Li₃He¹⁰⁺ as an even chain: a lower bound from the local energy of a combination of Slater functions

An electron moves around these fixed nuclei, with positions (x, y, z) in bohr:
  1: charge 2 at (0, 0, −1.456)
  2: charge 3 at (0, 0, −0.656)
  3: charge 3 at (0, 0, 0.144)
  4: charge 3 at (0, 0, 0.944)
E is the ground-state energy. In atomic units, without the constant repulsion between the nuclei, H = −∇²/2 + V, where V is the sum over the nuclei of −(charge)/(distance from the nucleus). Write Δ for ∇².
A variational calculation with many Gaussians gives E ≈ −13.73 (computed). The task is to prove a lower bound without a basis set.

Terms that are alike share a coefficient, and are written as sums:
  Σ is over all the nuclei
  Σ_C is over nucleus 3
  Σ_K is over the pair (1, 2), 0.80 apart
  Σ_L is over the pair (2, 3), 0.80 apart
  Σ_M is over the pair (3, 4), 0.80 apart
Inside a sum, a is the electron's distance from the first nucleus and b from the second. So |∇a| = 1 and Δa = 2/a, and c = ∇a·∇b is the cosine of the angle between the directions to the two nuclei. Also r² = x² + y² + z².

For a positive function P, which may have cusps but no kink across a surface, the local energy of φ = P is
  W = Hφ/φ = V − ΔP/(2P).
For any state ψ, integration by parts gives ⟨ψ|H − W|ψ⟩ = ∫|∇ψ − ψ∇φ/φ|²/2 ≥ 0, so E ≥ inf W (Barta's inequality). If P is a linear combination of fixed functions, W ≥ a given bound is one linear constraint on the coefficients for each point, so the best bound comes from linear programs, and needs no integrals. Only a few constraints are active. Adding a multiple of f to P changes W at the rate ((V − W)f − Δf/2)/P. The sum of these rates, weighted by the active constraints' Lagrange multipliers, is the rate at which the best bound starts to change, so it gives the coefficient's sign. The exception is an f that outgrows P far away, as a negative coefficient would then make P negative. Limits are for ε → 0⁺. Where W diverges, the constraint is that its leading coefficient is not negative, and the rates are those of that coefficient. The rates use the printed coefficients. Multipliers and optimized values are only computed. The multipliers add up to 1, apart from those where W diverges, and negligible ones are left out. “Proved” means that P > 0 and W ≥ the bound were verified for all configurations by interval arithmetic on boxes, with 1/r as a coordinate far away, and with each pole bounded through its coefficient. Proved bounds are rounded down, and the gaps and their percentages come from the bounds and E as printed.

Far away, W tends to −k²/2 if P falls off as exp(−kr), so the bound can only approach E if k ≤ √(−2E) ≈ 5.24. Start with equal orbitals on all the nuclei, P = Σ(exp(−4.5a)). At a nucleus, W has a pole with coefficient 4.5/P minus the charge. For one nucleus of each kind:
  nucleus 1: P ≈ 1.028, coefficient 2.377
  nucleus 2: P ≈ 1.055, coefficient 1.265
  nucleus 3: P ≈ 1.055, coefficient 1.265
  nucleus 4: P ≈ 1.028, coefficient 1.377
No pole is negative, and E ≥ −18.3 is proved, which leaves a gap of 4.6 to the computed E. W is lowest at (0, 0, −0.25), 0.39 from nucleus 3, which is constraint (1).

Each new term comes from a scan of simple ones, with exponents and constants sized from the variational calculation. Every candidate in turn is added, with all the coefficients roughly optimized, and is set aside if that fails or makes them very large. One of the rest is picked by how close its bound comes to the computed E, with a penalty for a long formula. The other candidates shown are sampled afterwards, favouring those that gain, but leaving out any that beat it or nearly tie. Pairs of the candidates shown are tried too, though some may be skipped. A pair is kept only if it looks clearly better than those tried that include the term picked and have no tiny coefficient. These tries are reported only when they are adopted.

Round 1. About 120 candidates are tried for a term βf, including these:
  f = z² exp(−4.5√(0.2 + r²))/(0.2 + r²), Δf = (2/(0.2 + r²) − 31.5z²/((0.2 + r²)√(0.2 + r²)) − 14z²/(0.2 + r²)² + 20.25r²z²/(0.2 + r²)² + 22.5r²z²/((0.2 + r²)²√(0.2 + r²)) + 8r²z²/(0.2 + r²)³) exp(−4.5√(0.2 + r²)).
  f = Σ_C(a exp(−4.5a)), Δf = Σ_C((2/a − 18 + 20.25a) exp(−4.5a)). It outgrows P far away, so β ≥ 0.
  f = exp(−6√(0.5 + r²)), Δf = (36r²/(0.5 + r²) + 6r²/((0.5 + r²)√(0.5 + r²)) − 18/√(0.5 + r²)) exp(−6√(0.5 + r²)).
  f = Σ_M(exp(−2.25a − 2.25b)/(a + b)), Δf = Σ_M((−4.5/(a(a + b)) − 4.5/(b(a + b)) + 10.125(1 + c)/(a + b) − 2/(a(a + b)²) − 2/(b(a + b)²) + 9(1 + c)/(a + b)² + 4(1 + c)/(a + b)³) exp(−2.25a − 2.25b)).
  f = z² exp(−4.5√(0.5 + r²))/(0.5 + r²), Δf = (2/(0.5 + r²) − 31.5z²/((0.5 + r²)√(0.5 + r²)) − 14z²/(0.5 + r²)² + 20.25r²z²/(0.5 + r²)² + 22.5r²z²/((0.5 + r²)²√(0.5 + r²)) + 8r²z²/(0.5 + r²)³) exp(−4.5√(0.5 + r²)).
With all the coefficients optimized again:
  f | rate at (1) | best β | bound
  z² exp(−4.5√(0.2 + r²))/(0.2 + r²) | 2.0 | 0.68 | −17.17
  Σ_C(a exp(−4.5a)) | 1.1 | 1.3 | −17.32
  exp(−6√(0.5 + r²)) | 0.28 | 27 | −17.24
  Σ_M(exp(−2.25a − 2.25b)/(a + b)) | −0.45 | no gain (meaning under about 1% of what is left to gain)
  z² exp(−4.5√(0.5 + r²))/(0.5 + r²) | 0.14 | 6.8 | −17.76
Keep z² exp(−4.5√(0.2 + r²))/(0.2 + r²), so that P = Σ(exp(−4.5a)) + βz² exp(−4.5√(0.2 + r²))/(0.2 + r²).
With β = 0.7, E ≥ −17.2 is proved, which leaves a gap of 3.5.
At the optimum, the active constraint is:
  (1) (0.228, 0, −0.154), 0.38 from nucleus 3: multiplier 1

Round 2. About 120 candidates are tried for a term γf, including these:
  f = Σ_C(a exp(−6a)), Δf = Σ_C((2/a − 24 + 36a) exp(−6a)).
  f = Σ_C(a exp(−4.5a)). It outgrows P far away, so γ ≥ 0.
  f = Σ_C(a exp(−15a)), Δf = Σ_C((2/a − 60 + 225a) exp(−15a)).
  f = Σ_L((b − a) exp(−4.5b)), Δf = Σ_L((−2/a + 2/b − 18 + 9a/b − 20.25a + 20.25b + 9c) exp(−4.5b)).
With all the coefficients optimized again:
  f | rate at (1) | best γ | bound
  Σ_C(a exp(−6a)) | 0.90 | 1.3 | −16.4
  Σ_C(a exp(−4.5a)) | 1.5 | 1.3 | −15.9
  Σ_C(a exp(−15a)) | −0.19 | −4.0 | −16.6
  Σ_L((b − a) exp(−4.5b)) | 3.6 | 0.55 | −16.6
Keep Σ_C(a exp(−4.5a)), so that P = Σ(exp(−4.5a)) + βz² exp(−4.5√(0.2 + r²))/(0.2 + r²) + γ Σ_C(a exp(−4.5a)).
With γ = 1.29 and β = 1.2, E ≥ −16 is proved, which leaves a gap of 2.3.
At the optimum, the active constraints are:
  (1) (0, 0, 0.6), 0.34 from nucleus 4: multiplier 0.63
  (2) (0, 0, −0.093), 0.24 from nucleus 3: multiplier 0.37
  (3) (ε, 0, 0.144), on nucleus 3: the coefficient of 1/ε in W, multiplier 0.38

Round 3. So far k = 4.5. Try other values in P = Σ(exp(−ka)) + βz² exp(−k√(0.2 + r²))/(0.2 + r²) + γ Σ_C(a exp(−ka)), optimizing the coefficients for each:
  k = 3.7: −16.44
  k = 4.1: −16.13
  k = 4.5: −15.93
  k = 4.9: −16.60
  k = 5.2: −17.31
So k stays at 4.5.

So far, P = Σ(exp(−4.5a)) + 1.2z² exp(−4.5√(0.2 + r²))/(0.2 + r²) + 1.29 Σ_C(a exp(−4.5a))
gives E ≥ −16. The gap is 17% of the binding energy, −E.

The search went further. Those steps are left out, as each gained little or was not proved, but they did lead to a better bound. The best one proved is E ≥ −15.9, which leaves a gap of 2.2, and comes from
  P = Σ(exp(−4.5a)) + 1.8z² exp(−4.5√(0.2 + r²))/(0.2 + r²) + 1.3 Σ_C(a exp(−4.5a)) − 3.6 Σ_K((a − b)² exp(−2.25a − 2.25b)).